Smearing bounds for an electron gas in three bands

Point charges Z fill space on a rigid background of charge density −3/(4πr_s³), with Coulomb forces, in Hartree units. We bound the ground-state energy per particle, ε, at r_s = 0.3, 3, 10 and 30.

Species | Fixed share | Z | Principal masses | Statistics
A | 0.8 | 1 | 1, 1, 20 | Fermi, two flavours
B | 0.1 | 1 | 2, 2, 10 | Fermi, two flavours
C | 0.1 | 1 | 5, 5, 10 | Fermi, eight flavours

Bounds are rounded outwards (lower ones down, upper ones up), and each species' trial energy is rounded up. Gaps come from the printed numbers.

Following Lieb and Narnhofer, smear each charge over a radius R, with a share Q(y) of it within yR. By Newton's theorem that lowers the repulsion, and with the self-energies Z²α/R added the electrostatic energy is positive. Here α = (1 + ∫₀¹Q²/y² dy)/2. The background costs ZβR²/(2r_s³) more, with β = ∫₀¹y² dQ. The best R = r_s∛(Zα/β) bounds the potential energy by −cZ^(5/3)/r_s, where c = (3/2)∛(α²β).

(a) The density ∝ (1 + 4y²)(1 − y⁴) has Q = (105/172)y³ + (63/43)y⁵ − (45/172)y⁷ − (35/43)y⁹, so Q²/y² = (11025/29584)y⁴ + (6615/3698)y⁶ + (27027/14792)y⁸ − (3255/1849)y¹⁰ − (68535/29584)y¹² + (1575/3698)y¹⁴ + (1225/1849)y¹⁶. Then 2α = 1 + 2205/29584 + 945/3698 + 3003/14792 − 3255/20339 − 68535/384592 + 105/3698 + 1225/31433 = 5673570/4494919, and β = 63/172 + 45/43 − 35/172 − 315/473 = 257/473. So ∛(α/β) = 1.051 and c ≤ 0.9006.

(b) The density ∝ (1 + y)/y has Q = (3/5)y² + (2/5)y³, so Q²/y² = (9/25)y² + (12/25)y³ + (4/25)y⁴. Then 2α = 1 + 3/25 + 3/25 + 4/125 = 159/125, and β = 3/10 + 6/25 = 27/50. So ∛(α/β) = 1.056 and c ≤ 0.9034.

(c) The density ∝ y(1 + 4y²)(1 − y²) has Q = y⁴ + 2y⁶ − 2y⁸, so Q²/y² = y⁶ + 4y⁸ − 8y¹² + 4y¹⁴. Then 2α = 1 + 1/7 + 4/9 − 8/13 + 4/15 = 5072/4095, and β = 2/3 + 3/2 − 8/5 = 17/30. So ∛(α/β) = 1.030 and c ≤ 0.9019.

The uniform ball has α = β = 3/5 and c = 9/10, the best of these. Ideal Fermi seas, with the masses' geometric mean, bound the kinetic energy by (0.8 × 0.35080 + 0.1 × 0.069608 + 0.1 × 0.014996)/r_s² = 0.28910/r_s². From above, fermions take the best of a Fermi sea, a polarized one and a polarized determinant of Gaussians on a bcc lattice. The species are either mixed but independent, or apart in neutral domains, and the table has each one's energy per particle.

r_s | 0.3 | 3 | 10 | 30
ε ≥, (a) | 0.210 | −0.2681 | −0.08717 | −0.02970
ε ≥, (b) | 0.200 | −0.2691 | −0.08745 | −0.02980
ε ≥, (c) | 0.205 | −0.2686 | −0.08730 | −0.02975
ε ≥, uniform balls | 0.212 | −0.2679 | −0.08711 | −0.02968
A mixed | 2.711 (sea) | −0.0877 (polarized) | −0.04830 (crystal) | −0.02096 (crystal)
B mixed | 0.103 (sea) | −0.0835 (crystal) | −0.03249 (crystal) | −0.01211 (crystal)
C mixed | −0.275 (sea) | −0.1013 (crystal) | −0.03546 (crystal) | −0.01268 (crystal)
ε ≤, mixed | 2.152 | −0.0886 | −0.04543 | −0.01924
A apart | 3.244 (sea) | −0.0893 (polarized) | −0.05059 (crystal) | −0.02232 (crystal)
B apart | 2.145 (sea) | −0.1251 (polarized) | −0.06084 (crystal) | −0.02432 (crystal)
C apart | −0.178 (sea) | −0.1811 (crystal) | −0.07021 (crystal) | −0.02613 (crystal)
ε ≤, apart | 2.792 | −0.1020 | −0.05357 | −0.02290
best gap/(0.9/r_s) | 65% | 55% | 37% | 23%